Ising model on the hyperoctagon lattice, with J₁, J₂ and J₄

The infinite hyperoctagon lattice has sites (1,0,−1), (0,0,0), (−1,1,0), (0,−1,1), repeated with periods (2,2,2), (2,−2,2) and (−2,2,2), with metric R² = x² + y² + z². Each site has a spin σ = ±1, and H = Σ J σᵢσⱼ, counting each pair once, with couplings labelled by symmetry class.

class | R² | example | pairs per site
1 | 2 | (0,0,0) to (−1,1,0) | 3/2
2 | 6 | (2,1,−1) to (0,0,0) | 3
4 | 12 | (0,0,0) to (−2,2,2) | 3

Bound the ground-state energy per site, E₀, for (J₁, J₂, J₄) = (3, 2, 1), (−5, 2, −1), (1, 1, −1) and (10, 4, 1).

With spatial averages C = ⟨σᵢσⱼ⟩, the energy per site is E = (3/2)J₁C₁ + 3J₂C₂ + 3J₄C₄. An inequality that holds in every state of a small cluster can be averaged over all the cluster's symmetry images. That makes it a linear constraint on these moments in any configuration, periodic or not. Below, a, b, c, … are the values on a cluster's sites, in order, and brackets give the classes of their pairs. Each step adds a constraint that the last optimum violates, and minimizes E again. The steps were picked from a wider search, with the final certificate known.

For (3, 2, 1), E = (9/2)C₁ + 6C₂ + 3C₄. Term by term, E ≥ −27/2 at the moments (C₁, C₂, C₄) = (−1, −1, −1).
On the triangle a (0,0,0), b (−1,1,0), c (1,−1,2) [ab in class 1; ac in 2; bc in 4], ⟨(a+b+c)²⟩ = 3 + 2C₁ + 2C₂ + 2C₄ ≥ 1, as the sum is odd, so L₁ = 1 + C₁ + C₂ + C₄ ≥ 0. It was −2 at the last optimum; now linear programming gives E ≥ −15/2 at (−1, −1, 1).
On the equilateral triangle a (1,0,−1), b (−1,1,0), c (0,−1,1) [all pairs in class 2], (a+b+c)² ≥ 1 gives L₂ = 1 + 3C₂ ≥ 0. It was −2; now E ≥ −11/2 at (−1, −1/3, 1/3).
On (1,0,−1), (0,0,0), (−1,1,0) [ab, bc in 1; ac in 2], (a+b+c)² ≥ 1 gives L₃ = 1 + 2C₁ + C₂ ≥ 0. It was −4/3; now E ≥ −9/2 at (−1/3, −1/3, −1/3).
On a (1,−1,−2), b (1,0,−1), c (2,1,−1), d (0,0,0), e (−1,1,0), f (3,1,0), g (−1,2,1), k (3,2,1), add these lines, whose means follow the arrows:
  2(ab + bc + bd + cf + de) + eg + fk → 12C₁
  2(ac + ad) + be + bf + cd + ck + dg → 9C₂
  ae + af + bg + bk → 4C₄
  gk − ef → 0, in a further class 6, with R² = 16
Over 2⁸ states the least sum is −7, so L₄ = 7 + 12C₁ + 9C₂ + 4C₄ ≥ 0. It was −4/3; now E ≥ −17/4 at (−1/6, −1/3, −1/2).
The certificate is E + 17/4 = (9/4)L₁ + (11/16)L₂ + (3/16)L₄, in which no term is negative. From above, a search of periodic cells suggests σ = −1 only where 7x + 4y − z ≡ 0, 3, 4, 9, 13, 15 mod 16 (16-site cell). Per cell 14 of 24, 32 of 48 and 36 of 48 pairs are antiparallel, which matches the optimum, so E₀ = −17/4.
Relative to the ordering energy (a uniformly random configuration’s energy minus this one’s), 17/4, the gap went 218%, 76%, 29%, 5.9%, 0, and dropping one constraint reopens it to 18% (L₁), 32% (L₂) or 5.9% (L₄). For general couplings the multipliers are (18J₄ − 3J₁)/4 on L₁, (16J₂ − 5J₁ − 6J₄)/16 on L₂ and (3J₁ − 6J₄)/16 on L₄. Varying J₄ alone, the proof holds for 1/2 ≤ J₄ ≤ 3/2. Above 3/2 the structure is beaten by σ = −1 only where y ≡ 0, 1 mod 4 (8-site cell), with moments (1/3, −1/3, −1).

For (−5, 2, −1), E = −(15/2)C₁ + 6C₂ − 3C₄. With L₁ to L₄, E ≥ −25/2 at (1, −1/3, 1).
On the sites of L₃, (a−b+c)² ≥ 1 gives L₅ = 1 − 2C₁ + C₂ ≥ 0. It was −4/3; now E ≥ −15/2 at (1/3, −1/3, 1).
On the sites of L₁, (a−b+c)² ≥ 1 gives L₆ = 1 − C₁ + C₂ − C₄ ≥ 0. It was −2/3; now E ≥ −11/2 at (1/3, −1/3, 1/3).
On the sites of L₄, add:
  −(eg + fk) − 2(ab + bc + bd + cf + de) → −12C₁
  2(ac + ad) + be + bf + cd + ck + dg → 9C₂
  −(ae + af + bg + bk) → −4C₄
  gk − ef → 0, in class 6
Over 2⁸ states the least sum is −7, so L₇ = 7 − 12C₁ + 9C₂ − 4C₄ ≥ 0. It was −4/3; now E ≥ −19/4 at (1/6, −1/3, 1/2).
The certificate is E + 19/4 = (1/16)L₂ + (3/4)L₆ + (9/16)L₇. Take σ = −1 only where x − z ≡ 0, 2, 6, 7, 11, 12 mod 16 (16-site cell). Per cell 10 of 24, 32 of 48 and 12 of 48 pairs are antiparallel, which matches the optimum, so E₀ = −19/4.
Relative to the ordering energy, 19/4, the gap went 163%, 58%, 16%, 0, and dropping one constraint reopens it to 1.8% (L₂), 5.3% (L₆) or 16% (L₇). As C₄ = 1/2 + (1/8)L₂ − (3/2)L₆ + (1/8)L₇, any configuration within ε of E₀ has 1/2 − 2ε ≤ C₄ ≤ 1/2 + 2ε.

For (1, 1, −1), E = (3/2)C₁ + 3C₂ − 3C₄. With L₁ to L₇, E ≥ −9/2 at (−1/3, −1/3, 1).
The certificate is E + 9/2 = (3/4)L₂ + (3/4)L₃ + 3(1 − C₄). Take σ = −1 only where x ≡ 0 mod 2 (4-site cell). Per cell 4 of 6, 8 of 12 and 0 of 12 pairs are antiparallel, which matches the optimum, so E₀ = −9/2.
Relative to the ordering energy, 9/2, dropping one constraint reopens the gap to 11% (L₃). Dropping just L₂ costs nothing. As C₁ = −1/3 − (1/6)L₂ + (1/2)L₃, any configuration within ε of E₀ has −1/3 − (2/9)ε ≤ C₁ ≤ −1/3 + (2/3)ε.

For (10, 4, 1), E = 15C₁ + 12C₂ + 3C₄. With L₁ to L₇, E ≥ −9 at (−1/3, −1/3, 0).
On a (1,0,−1), b (2,1,−1), c (0,0,0), d (−1,1,0), e (0,−1,1) [ab, ac, cd, ce in 1; ad, ae, bc, de in 2; bd in a further class 3, with R² = 10; be in 4], ⟨(a+b+c+d+e)²⟩ = 5 + 8C₁ + 8C₂ + 2C₄ + 2C₃ ≥ 1, so 2 + 4C₁ + 4C₂ + C₄ + C₃ ≥ 0. On a (1,0,−1), b (−2,1,−1), c (2,1,−1), d (0,0,0), e (−1,1,0), f (0,−1,1) [ac, ad, be, de, df in 1; ae, af, bd, cd, ef in 2; ab, ce in 3; bf, cf in 4; bc in 6], ⟨(a+b+c+2d+e+f)²⟩ = 9 + 16C₁ + 14C₂ + 4C₄ + 4C₃ + 2C₆ ≥ 1, so 4 + 8C₁ + 7C₂ + 2C₄ + 2C₃ + C₆ ≥ 0. On a (1,0,−1), b (0,0,0), c (−1,1,0), d (3,1,0), e (0,−1,1), f (0,3,1), g (1,0,3) [ab, bc, be in 1; ac, ad, ae, ce, cf, eg in 2; bd, bf, bg in 3; af, cg, de, df, dg, fg in a further class 5, with R² = 14; ag, cd, ef in 6], ⟨(a+3b+c−d+e−f−g)²⟩ = 15 + 18C₁ − 18C₃ − 6C₆ ≥ 1, so 7 + 9C₁ − 9C₃ − 3C₆ ≥ 0. Adding these three with weights 3, 3 and 1 cancels C₃ and C₆ and leaves L₈ = 25 + 45C₁ + 33C₂ + 9C₄ ≥ 0. It was −1; now E ≥ −26/3 at (−1/3, −1/3, 1/9).
The certificate is E + 26/3 = (1/3)L₂ + (1/3)L₈. Take σ = −1 only at (1,−1,−2), (0,0,0), (3,1,0), (3,−2,1), (0,−1,1), (−1,2,1), (2,−2,2), (−2,2,2), (1,3,2), (2,1,3), (1,4,3), (0,0,4), (3,1,4), (0,3,5), (1,0,7), (2,1,7), with periods (4,0,−4), (4,4,4), (4,−4,4) (32-site cell). Per cell 32 of 48, 64 of 96 and 40 of 96 pairs are antiparallel, and the moments are (−1/3, −1/3, 1/6), so −26/3 ≤ E₀ ≤ −17/2. The gap, (1/3)·(1/2) = 1/6, comes from L₈ = 1/2. The search did not close it.
Relative to the ordering energy, 17/2, the gap went 5.9%, 2.0%, and dropping one constraint widens it to 7.2% (L₂) or 5.9% (L₈). The simpler choice of σ = −1 only where 7x + 4y − z ≡ 0, 3, 4, 9, 13, 15 mod 16 (16-site cell) has moments (−1/6, −1/3, −1/2), so the certificate's nonzero term is L₈ = 2, and it lies (1/3)·2 = 2/3 above the lower bound.

The searches whose results were kept took 0.4 s, with candidate clusters and inequalities already listed.